Is there a gap in a weighted Fredkin chain?

Each site of an infinite chain has the states |u⟩, |d⟩, and H = Σhᵢ, where hᵢ acts on 3 consecutive sites as P₁ + P₂ + P₃, with orthogonal projectors on
P₁: |udu⟩ − |uud⟩
P₂: |dud⟩ − 3|udd⟩
P₃: |uuu⟩
Bound Δ, the infimum of the positive spectrum over all finite defects and domain walls between zero-energy states.

All bounds are rounded outwards (lower ones down, upper ones up). The percentage width comes from the printed bounds, as does the percentage after “at least”, which is rounded down.

The moves conserve the count N(d). Up to period 3, the repeating pattern on which no term acts is d.

Upper bounds. H maps a finite defect in such patterns only to other shapes and positions of it, and any positive level among these is at least Δ (z is the Bloch phase per step, tried at ±1). A search of hundreds of defects for low levels gave this example:
- …ddd u ddd… only hops, in steps of 1. On it 10H = 10 − 3z − 3z⁻¹. At z = 1 this is 2/5.

On 4 sites, h₁+h₂ splits the strings on which it acts into connected classes:
uuuu: 2
uuud uudu uduu: [[3,−1,0], [−1,2,−1], [0,−1,1]]/2, characteristic polynomial (x − 1)(4x² − 8x + 1), eigenvalues (2 − √3)/2, 1, (2 + √3)/2
uudd udud: [[7,−4], [−4,3]]/5, characteristic polynomial 5x² − 10x + 1, eigenvalues (5 − 2√5)/5, (5 + 2√5)/5
uddu duud dudu: [[9,0,−3], [0,5,−5], [−3,−5,6]]/10, characteristic polynomial x(20x² − 40x + 19), eigenvalues 0, (10 − √5)/10, (10 + √5)/10
uddd dudd ddud: [[9,−3,0], [−3,10,−3], [0,−3,1]]/10, eigenvalues 0, 7/10, 13/10
duuu: 1

On 5 sites, h₁+h₂+h₃ has these lowest classes:
uuuud uuudu uuduu uduuu: [[5,−1,0,0], [−1,4,−1,0], [0,−1,2,−1], [0,0,−1,3]]/2, characteristic polynomial (x − 2)(2x³ − 10x² + 14x − 5), eigenvalues 0.548, 1.60, 2, 2.85
uuudd uudud uuddu uduud ududu: [[24,−8,0,0,0], [−8,11,0,−5,0], [0,0,14,0,−8], [0,−5,0,10,−5], [0,0,−8,−5,11]]/10, characteristic polynomial 100x⁵ − 700x⁴ + 1715x³ − 1735x² + 650x − 56, eigenvalues 0.121, 0.574, 1.33, 2.16, …
uuddd ududd uddud duudd dudud: [[14,−8,0,0,0], [−8,15,−3,0,0], [0,−3,10,0,−3], [0,0,0,14,−8], [0,0,−3,−8,7]]/10, characteristic polynomial 2500x⁵ − 15000x⁴ + 31775x³ − 28100x² + 9391x − 674, eigenvalues 0.0970, 0.570, 1.09, 1.95, …
udduu duuud duudu duduu: [[9,0,0,−3], [0,15,−5,0], [0,−5,10,−5], [−3,0,−5,6]]/10, characteristic polynomial 40x⁴ − 160x³ + 208x² − 96x + 9, eigenvalues 0.124, 0.820, 1.18, 1.88
udddd duddd ddudd dddud: [[9,−3,0,0], [−3,10,−3,0], [0,−3,10,−3], [0,0,−3,1]]/10, characteristic polynomial x(x − 1)(50x² − 100x + 41), eigenvalues 0, (10 − 3√2)/10, 1, (10 + 3√2)/10

A short certificate, checked exactly, is M = 0.4{h₁,h₂} + 0.35{h₂,h₃} + 0.25{h₃,h₄} + 0.6{h₁,h₃} + 0.4{h₂,h₄} + {h₁,h₄} + ΣᵢΣ_P aᵢ(P) Pᵢ ≥ 0, where h = ΣP:
projector | a₁, a₂, a₃, a₄ | 1 − Σa
P₁ | −0.03, 0.37, 0.4, 0.14 | 0.12
P₂ | 0.1, 0.3, 0.25, 0.23 | 0.12
P₃ | 0.1, 0.3, 0.4, 0.08 | 0.12
The anticommutators have total weight 1 at each distance up to 3, as in H², and farther terms commute and have products ≥ 0. So the translates of M add up to at most H² − 0.12H, and Δ ≥ 0.12.

Lower bounds. Let εₘ be the least nonzero level of m consecutive terms with open ends. Terms more than 2 apart commute, so their products are ≥ 0, and ‖h‖ ≤ 1. Squaring the block and adding its translates, as Knabe did, then gives Δ ≥ (mεₘ − 2²)/(m − 2), which no length below makes positive. More flexibly, a semidefinite program makes Σᵢⱼhᵢhⱼ/(m − |i − j|) − γΣhᵢ/m + Y⊗1 − 1⊗Y ≥ 0 on the block, where Y acts on the excited states of m − 1 terms, within each class of strings that they connect. Over all translates Y cancels and only distant products are missing, so H² ≥ γH and Δ ≥ γ.
m | largest matrix | εₘ ≥ | in the class of | unknowns in Y | γ | seconds
3 | 5 | 0.0969 | uuddd | 17 | fails (≈ −0.042) | 0.03
4 | 9 | 0.0957 | uudddd | 65 | 0.280 | 0.09
5 | 14 | 0.0955 | uuddddd | 219 | 0.399999 | 0.1
6 | 28 | 0.0955 | uudddddd | – | not run | 0.03
7 | 48 | 0.0955 | uuddddddd | – | not run | 0.05
8 | 90 | 0.0955 | uudddddddd | – | not run | 0.09
9 | 165 | 0.0955 | uuddddddddd | – | not run | 0.2

What mattered at m = 5. Each version of that inequality is limited by a worst block state (uncertified), whose products at distance 0, 1, … add up to about the best γ, in units of its energy. With Y = 0 it has ≈0, <1, 1, 51, 48% of its energy on successive terms, whereas Y forces equal shares.
version | % of its energy in the leading parts of h | products by distance | γ
Y = 0 | P₁: 51, P₂: 49 | 1.000, −1.140, 0.015, ≈0, ≈0 | none
no products beyond distance 2 | P₁: 55, P₂: 43, P₃: 2 | 1.000, −0.914, 0.050 | 0.136
full | P₂: 100 | 1.000, −0.600, ≈0, ≈0, ≈0 | 0.399999

So 0.399999 ≤ Δ ≤ 2/5, a width of under 0.001% of the upper bound. The level ε₉ ≤ 0.0956, with ≈0, ≈0, ≈0, ≈0, ≈0, <1, 2, 51, 47% of its energy on successive terms, lies at least 76% below Δ: the ends put it inside the bulk gap.